Two unequal rooms joined by three doors

The hard box 0 < x < 11, 0 < y < 5 has a thin hard wall at x = 6, open for 0 < y < 1, 2 < y < 3 and 4 < y < 5. Bound the lowest levels of the continuum −∇².

Bounds, including those on the lowest level's shift, are rounded outwards (lower ones down, upper ones up). Gaps, percentages and the shift come from the printed numbers.

Without the wall, the first levels are 146π²/3025 = 0.4764 and 221π²/3025 = 0.7211. With the doors shut, the first is 61π²/900 = 0.66894. At energy E, the mode sin qy with q = mπ/5 has κ = √(q² − E), and with unit value at the wall and zero at both ends, its slope drops there by D = κ(coth 6κ + coth 5κ).

Weinstein's method lowers the levels by relaxing ψ = 0 on the wall to the single condition ∫gψ dy = 0. Take g = 6 on (1, 1.25), 5 on (1.25, 1.75), 12 on (1.75, 2), 12 on (3, 3.25), 5 on (3.25, 3.75) and 6 on (3.75, 4), so that G = ∫g sin qy dy = [6 cos(q) − cos(5q/4) + 7 cos(7q/4) − 12 cos(2q) + 12 cos(3q) − 7 cos(13q/4) + cos(15q/4) − 6 cos(4q)]/q. At E = 0.657:

m | κ | D | G | G²/D ≤
1 | 0.5120701i | −8.171 | 11.5124 | −16.22
3 | 1.702 | 3.404 | 1.748 | 0.90
5 | 3.035 | 6.070 | −7.858 | 10.18
7 | 4.323 | 8.646 | 3.748 | 1.63
9 | 5.596 | 11.19 | −2.051 | 0.38
11 | 6.864 | 13.73 | 2.341 | 0.40
13 | 8.128 | 16.26 | 1.828 | 0.21
15 | 9.390 | 18.78 | −5.020 | 1.35
17 | 10.65 | 21.30 | 2.633 | 0.33
19 | 11.91 | 23.82 | −0.222 | 0.01

The modes that the table skips have G = 0. The later terms add at most 0.66, for a total of at most −0.17. A negative total means that the constraint removes the one level below E, so λ₁ ≥ 0.657. From above, let ψ solve −∇²ψ = Eψ in each room. Across the doors it is piecewise linear, with 0 at the ends and 1 at 0.5, 3 at 2.5 and 1 at 4.5. Its transform is F = [4 sin(q/2) − 2 sin(q) − 6 sin(2q) + 12 sin(5q/2) − 6 sin(3q) − 2 sin(4q) + 4 sin(9q/2)]/q². At E = 0.662:

m | κ | D | F | F²D ≤
1 | 0.51693i | −13.74 | 1.7942 | −44.23
3 | 1.7003 | 3.401 | −0.641 | 1.40
5 | 3.0344 | 6.069 | 2.0264 | 24.93
7 | 4.3223 | 8.645 | −0.4537 | 1.78
9 | 5.596 | 11.19 | 0.883 | 8.73
11 | 6.863 | 13.73 | −0.591 | 4.80
13 | 8.128 | 16.26 | 0.132 | 0.29
15 | 9.390 | 18.78 | −0.225 | 0.96
17 | 10.65 | 21.30 | 0.020 | 0.01
19 | 11.91 | 23.82 | −0.005 | 0.01

The modes that the table skips have F = 0. The later terms add at most 1.13, for a total of at most −0.19. This has the sign of ∫|∇ψ|² − Eψ², so λ₁ ≤ 0.662. With several functions of each kind the sums become matrices, whose negative eigenvalues count the levels. The first row below starts afresh, with a constant g on each piece of wall and a single hat function in each door, and later rows subdivide these, most finely near the wall's tips.

functions g, ψ | λ₁ | λ₂ | λ₃ | λ₄ | λ₁'s gap/shift | time
2, 3 | 0.6543 to 0.6620 | 0.7699 to 0.7789 | 1.432 to 1.464 | 1.844 to 1.850 | 74% | 0.1 s
8, 7 | 0.6571 to 0.6601 | 0.7730 to 0.7766 | 1.444 to 1.456 | 1.846 to 1.849 | 29% | 0.1 s
16, 17 | 0.65814 to 0.65889 | 0.7741 to 0.7751 | 1.448 to 1.452 | 1.846 to 1.848 | 7.2% | 0.2 s
36, 41 | 0.658477 to 0.658534 | 0.7745 to 0.7747 | 1.449 to 1.450 | 1.847 to 1.848 | 0.55% | 0.5 s

The shift of λ₁ from the shut room is 0.01040 to 0.01047, and the table divides by the first. That is 5.4% of what removing the wall would give, with 60% of it open.